Lower bounds from smaller clusters, for a trion on a neutral donor with hole mass 5 and electron mass 1 in a plane

Five point charges move in a continuous plane, with H = Σ pᵢ²/2mᵢ + Σᵢ<ⱼ qᵢqⱼ/rᵢⱼ and ħ = 1. Particles 1 to 5 have charges +1, +1, −1, −1, −1 and masses ∞, 5, 1, 1, 1. E is the bottom of the spectrum. No exclusion principle is imposed, as if identical particles were bosons or all had different internal states. Labels such as 13 name groups of particles. Bound E by splitting H.

Bounds are rounded outwards (lower ones down, upper ones up), with each ν in the sums over pairs rounded down. Gaps, and percentages of them, come from the printed numbers.

If H is split into pieces, E is at least the sum of their ground energies. An attraction −g/r with kinetic energy νk²/2, where the momentum k is conjugate to the separation, has the ground energy −2g²/ν. An isolated pair has ν = 1/mᵢ + 1/mⱼ:
attracting pairs | g | ν | energy alone
13, 14, 15 | 1 | 1 | −2
23, 24, 25 | 1 | 1.2 | −5/3

Drop the repulsions (12, 34, 35, 45) and divide each particle's kinetic energy equally among its attractions. Rounded down, the pairs get ν₁₃ = ν₁₄ = ν₁₅ = 0.5; ν₂₃ = ν₂₄ = ν₂₅ = 17/30, so E ≥ −2[3 × 1/0.5 + 3 × 1/(17/30)] ≥ −22.589. Better, particle 2 gives 1/3 to 23, 1/3 to 24 and 1/3 to 25; 3 gives 0.53 to 13 and 0.47 to 23; 4 gives 0.53 to 14 and 0.47 to 24; 5 gives 0.53 to 15 and 0.47 to 25. Then ν₁₃ = ν₁₄ = ν₁₅ = 0.53; ν₂₃ = ν₂₄ = ν₂₅ = 0.5366, and E ≥ −2[3 × 1/0.53 + 3 × 1/0.5366] ≥ −22.503.

Any combination Σcₙpₙ with cⱼ − cᵢ = 1 (and c₁ = 0) is conjugate to the separation of i and j. A semidefinite program picks
k₁₃ = 0.151p₂ + p₃ + 0.058p₄ + 0.058p₅, ν₁₃ = 0.628
k₁₄ = 0.151p₂ + 0.058p₃ + p₄ + 0.058p₅, ν₁₄ = 0.628
k₁₅ = 0.151p₂ + 0.058p₃ + 0.058p₄ + p₅, ν₁₅ = 0.628
k₂₃ = −0.277p₂ + 0.723p₃ − 0.08p₄ − 0.08p₅, ν₂₃ = 0.681
k₂₄ = −0.277p₂ − 0.08p₃ + 0.723p₄ − 0.08p₅, ν₂₄ = 0.681
k₂₅ = −0.277p₂ − 0.08p₃ − 0.08p₄ + 0.723p₅, ν₂₅ = 0.681
To three decimals, Σνk² is 0.2p₂² + 0.997p₃² + 0.997p₄² + 0.997p₅² − 0.001p₂·p₃ − 0.001p₂·p₄ − 0.001p₂·p₅ + 0.001p₃·p₄ + 0.001p₃·p₅ + 0.001p₄·p₅, and twice the kinetic energy is 0.2p₂² + p₃² + p₄² + p₅². Unrounded, the latter minus the former is positive semidefinite. So E ≥ −2[3 × 1/0.628 + 3 × 1/0.681] ≥ −18.365.

A triple can also keep part of a repulsion. Each takes a positive part of the kinetic form, which fixes its three ν (rounded here, with their shares of the isolated values; the rest of each is spent in triples that lack that pair). Its energy is at least inf (hφ)/φ for its Hamiltonian h and any φ > 0 (Barta). Here log φ is a polynomial of 255 terms in compactified distances, and Bernstein expansions verify the infimum. With optimized shares:
134 (and likewise 135, 145): potential −0.39/r₁₃ − 0.39/r₁₄ + 0.48/r₃₄, with ν₁₃ = 0.2742 (27%), ν₁₄ = 0.2742 (27%), ν₃₄ = 0.4491 (22%). Its pair 13 alone would have −1.109, and the triple is above −1.1244.
234 (and likewise 235, 245): potential −0.385/r₂₃ − 0.385/r₂₄ + 0.52/r₃₄, with ν₂₃ = 0.2896 (24%), ν₂₄ = 0.2896 (24%), ν₃₄ = 0.0621 (3.1%). Its pair 23 alone would have −1.024, and the triple is above −1.0357.
123 (and likewise 124, 125): potential −0.22/r₁₃ − 0.23/r₂₃ + (1/3)/r₁₂, with ν₁₃ = 0.2099 (21%), ν₂₃ = 0.2270 (19%), ν₁₂ = 0.0008 (0.40%). Its pair 23 alone would have −0.4661, and the triple is above −0.4776.
So E ≥ −3 × 1.1244 − 3 × 1.0357 − 3 × 0.4776 ≥ −7.914.

From above, 300 correlated Gaussians give E ≤ −4.805, in ball arithmetic. Relative to that energy:
pieces | E ≥ | gap | seconds
pairs, equal shares | −22.589 | 370% | –
pairs, tuned shares | −22.503 | 368% | –
pairs, mixed momenta | −18.365 | 282% | 0.02
triples | −7.914 | 65% | 82
Thus −7.914 ≤ E ≤ −4.805, from the row for triples. Triples close 77% of the gap that pairs leave.

The rest is uncertified. The triples' own trial energies add up to −7.820, so up to about 3.0% of their gap comes from bounding them, and the rest from the splitting. With the repulsions dropped, the best triples would give about −17.1. In the Gaussian state the repulsion is 1.98 (12) and 4.38 (34, 35, 45), or 47% of the pairs' gap of 13.560. Each triple's mean in that state exceeds its bound. The last column is the loss, relative to |E|, of the best splitting without that triple and its copies.
triple | mean | excess, over all copies | loss without it
134 (×3) | −0.7837 | 1.0221 | 47%
234 (×3) | −0.5873 | 1.3452 | 47%
123 (×3) | −0.2310 | 0.7398 | 43%

The relaxations' optimal ⟨1/r⟩, beside the Gaussian state's:
pairs | coupling | pairs' optimum | triples' optimum | Gaussians
12 | +1 | dropped | 1.1 | 1.98
13, 14, 15 | −1 | 6.37 | 3.0 | 2.81
23, 24, 25 | −1 | 5.87 | 2.9 | 2.51
34, 35, 45 | +1 | dropped | 0.31 | 1.46